Stretching zero-point energy of nitromethane

Consider the 6 bonds of nitromethane (SMILES C[N+](=O)[O-]), leaving out all other motion: 1 and 2 are N–O (1.217 Å, a = 2.54 Å⁻¹); 3 is C–N (1.500 Å, a = 2.03 Å⁻¹); 4 and 5 are C–H (1.095 Å, a = 1.91 Å⁻¹); 6 is C–H (1.099 Å, a = 1.92 Å⁻¹). With Δrᵢ a bond's extension and aᵢ its Morse parameter, let xᵢ = aᵢΔrᵢ ∈ ℝ, pᵢ = −i∂/∂xᵢ and yᵢ = 1 − exp(−xᵢ). Wilson's kinetic matrix and B3LYP/def2-SVP force constants, rounded and without couplings under 0.4%, give symmetric matrices g and f. In cm⁻¹, H = p·gp + y·fy, with

p·gp = 14.6(p₁² + p₂²) + 10.8p₃² + 66.1(p₄² + p₅²) + 66.8p₆² − 9.1p₁p₂ − 5.6(p₁p₃ + p₂p₃) − 3.4(p₃p₄ + p₃p₅) − 3.2p₃p₆ − 4p₄p₅ − 3.6(p₄p₆ + p₅p₆),
y·fy = 45000(y₁² + y₂²) + 24300y₃² + 38300(y₄² + y₅²) + 37100y₆² + 11000y₁y₂ + 6400(y₁y₃ + y₂y₃) + 900y₃y₆.

Bound its lowest eigenvalue E. All claims are about this model, not about experiment.

Bounds, including any figure marked "at least", are rounded outwards (lower ones down, upper ones up); within lower bounds, ε and d·η/2 are rounded up, and the bonds' energies down. The percentages below come from the printed numbers.

Uncoupled, each bond would be a Morse oscillator with energy √(gᵢᵢfᵢᵢ) − gᵢᵢ/4, in all 2·806.905 + 509.589 + 2·1574.585 + 1557.555 = 6830.124. Since |2gᵢⱼpᵢpⱼ| ≤ ε(gᵢᵢpᵢ² + gⱼⱼpⱼ²) for ε = |gᵢⱼ|/√(gᵢᵢgⱼⱼ), and likewise for f, paying for the cross terms leaves the shares (0.465, 0.465, 0.366, 0.877, 0.877, 0.884) of the gᵢᵢ and (0.78, 0.78, 0.791, 1, 1, 0.985) of the fᵢᵢ. So E ≥ 2·486.45 + 274.65 + 2·1475.55 + 1454.22 = 5652.87, and with one quantum in bond 3 the next level is at least 6196.24.

Completing a square with any vector field F(x) gives p·gp ≥ div F − F·g⁻¹F. Take F = N(y − η) for a matrix N with diagonal d, so that div F = Σdᵢ(1 − yᵢ), and put η = f⁻¹d/2. What remains is a quadratic form, and

E ≥ tr N − d·η/2 whenever f − Nᵀg⁻¹N ⪰ 0.

For N = diag(613, 613, 316.2, 1502.3, 1502.3, 1495.6) that matrix has the pivots 13300, 10000, 11100, 3360, 2400, 2.69, and E ≥ 6042.4 − 48.77. The choice N = √(gf) makes the matrix vanish. Its trace is half the sum of the harmonic frequencies 923.5, 1438.7, 1739.5, 3080.0, 3202.3, 3230.0, which before their rounding is at least 6806.96. It has d = (782.75, 782.75, 486.67, 1590.56, 1590.56, 1573.68) and η = (0.00726, 0.00726, 0.00771, 0.0208, 0.0208, 0.0211), whose unrounded values give d·η/2 ≤ 57.21.

From above, take the product of exp(−bᵢ(1 − mᵢ)xᵢ + bᵢyᵢ), with b = (55.52, 55.52, 47.43, 24.07, 24.07, 23.57) and means ⟨y⟩ = m = (0.00751, 0.00751, 0.00817, 0.0208, 0.0208, 0.0211). Its energy is 3387.09 (kinetic) + 3387.01 (variances) + 57.92 (m·fm). Ritz's method multiplies it by polynomials in y. Each distance below is to the best opposite bound, 6749.75 or 6750.08, relative to the anharmonic correction 57.21.

method | bound | distance | time
N diagonal | ≥ 5993.63 | 1320% | 20 ms
N on bonds that meet (24 entries) | ≥ 6748.8 | 2.2% | 30 ms
N full (36 entries) | ≥ 6749.75 | 0.58% | 20 ms
degree 0 (1 function) | ≤ 6832.1 | 144% | 40 ms
degree 2 (28 functions) | ≤ 6755.7 | 10% | 40 ms
degree 4 (210 functions) | ≤ 6750.54 | 1.4% | 50 ms
degree 6 (924 functions) | ≤ 6750.12 | 0.65% | 70 ms
degree 8 (3003 functions) | ≤ 6750.08 | 0.58% | 200 ms

Temple's inequality cannot start, since 6196.24 is 554 below the trial energy. So 6749.75 ≤ E ≤ 6750.08 for nitromethane, and the uncoupled value is too high by at least 80.

Forcing some entries of N to zero, and maximizing its trace again, shows what the 5 kinds of pair with the largest |NᵢⱼNⱼᵢ| are worth; the loss is the fall in the lower bound. Couplings are relative to the geometric mean of the diagonal, and the correlation of the y's is the Ritz state's.

pairs | bonds | in g | in f | correlation | loss
(1,2) | N–O, N–O | −0.312 | 0.122 | −0.216 | 170
(1,3) (2,3) | N–O, C–N | −0.223 | 0.097 | −0.160 | 160
(3,4) (3,5) | C–N, C–H | −0.064 | 0 | −0.028 | 61
(4,5) | C–H, C–H | −0.030 | 0 | −0.015 | 48
(4,6) (5,6) | C–H, C–H | −0.027 | 0 | −0.014 | 60

For other masses, recalculate the full N, and the Ritz value at degree 8 with b and m adapted to the new g. A deuteron on bond 4 makes g₄₄ = 35.61 and 6333.05 ≤ E ≤ 6333.38. A deuteron on bond 6 makes g₆₆ = 35.99 and 6337.66 ≤ E ≤ 6337.99. In this model deuterium therefore prefers bond 4 (C–H), by at least 4.2 cm⁻¹.

Gaps and ratios use the printed bounds unless stated. Intermediate decimals and uncertified values are each rounded from full precision. The final lower bound is that of the full N, kept to eight decimals.